Is there a gap in a four-state chain with the moves 02 ↔ 20, 12 ↔ 21, 13 ↔ 31 and 23 ↔ 32?

Each site of an infinite chain has the states |0⟩, |1⟩, |2⟩, |3⟩, and H = Σhᵢ, where hᵢ acts on 2 consecutive sites as P₁ + P₂ + P₃ + P₄ + P₅, with orthogonal projectors on
P₁: |02⟩ − |20⟩
P₂: 3|12⟩ − 2|21⟩
P₃: |13⟩ + 2|31⟩
P₄: |23⟩ + 2|32⟩
P₅: |10⟩
Bound Δ, the infimum of the positive spectrum over all finite defects and domain walls between zero-energy states.

Lower bounds on the levels εₘ are rounded down.

The moves conserve the counts N(1), N(2) and N(3). Up to period 3, the repeating patterns on which no term acts are 0, 1, 2, 3, 03, 003 and 033.

On 3 sites, h₁+h₂ splits the strings on which it acts into connected classes. Those with the lowest nonzero levels are:
002 020 200 (and 1 more with this spectrum): [[1,−1,0], [−1,2,−1], [0,−1,1]]/2, eigenvalues 0, 1/2, 3/2
012 021 201: [[18,−12,0], [−12,21,−13], [0,−13,13]]/26, characteristic polynomial x(13x² − 26x + 11), eigenvalues 0, (13 − √26)/13, (13 + √26)/13
102 120 210: [[39,−13,0], [−13,31,−12], [0,−12,34]]/26, characteristic polynomial (x − 2)(13x² − 26x + 11), eigenvalues (13 − √26)/13, (13 + √26)/13, 2
112 121 211 (and 1 more with this spectrum): [[9,−6,0], [−6,13,−6], [0,−6,4]]/13, eigenvalues 0, 7/13, 19/13
113 131 311 (and 3 more with this spectrum): [[1,2,0], [2,5,2], [0,2,4]]/5, eigenvalues 0, 3/5, 7/5
123 132 213 231 312 321: [[58,26,−30,0,0,0], [26,65,0,0,26,0], [−30,0,33,26,0,0], [0,0,26,65,0,26], [0,26,0,0,97,−30], [0,0,0,26,−30,72]]/65, eigenvalues 0, 3/5 (×2), 7/5 (×2), 2
130 310: [[1,2], [2,9]]/5, characteristic polynomial 5x² − 10x + 1, eigenvalues (5 − 2√5)/5, (5 + 2√5)/5
230 302 320: [[2,0,4], [0,5,−5], [4,−5,13]]/10, characteristic polynomial x(5x² − 10x + 3), eigenvalues 0, (5 − √10)/5, (5 + √10)/5

Lower bounds. Let εₘ be the least nonzero level of m consecutive terms with open ends. Terms more than 1 apart commute, so their products are ≥ 0, and ‖h‖ ≤ 1. Squaring the block and adding its translates, as Knabe did, then gives Δ ≥ (mεₘ − 1)/(m − 1), which no length below makes positive. A semidefinite program also looks for a γ for which H² − γH splits into positive m-term pieces and positive distant products, so Δ ≥ γ.
m | largest matrix | εₘ ≥ | in the class of | unknowns in the program | γ | seconds
2 | 6 | 0.1055 | 130 | 5 | fails (≈ −0.0016) | 0.04
3 | 12 | 0.0202 | 1330 | 63 | none | 0.1
4 | 30 | 0.00460 | 13330 | – | not run | 0.1
5 | 90 | 0.00111 | 133330 | – | not run | 0.5
6 | 210 | 0.000275 | 1333330 | – | not run | 2

Upper bounds. H maps a finite defect in such patterns only to other shapes and positions of it, and any positive level among these is at least Δ (z is the Bloch phase per step, tried at ±1). A search of dozens of defects for low levels gave these examples:
- …111 000… cannot move. On it H = 1.
- …111 2 111… only hops, in steps of 1. On it 13H = 13 − 6z − 6z⁻¹. At z = 1 this is 1/13.
- …000 2 000… only hops, in steps of 1. On it 2H = 2 − z − z⁻¹. Its rank is 0 at z = 1 but 1 at z = −1. So a band rises continuously from zero, as about 0.50 times the squared change in wave number.

Hence Δ = 0, and no block of any length could give a positive bound.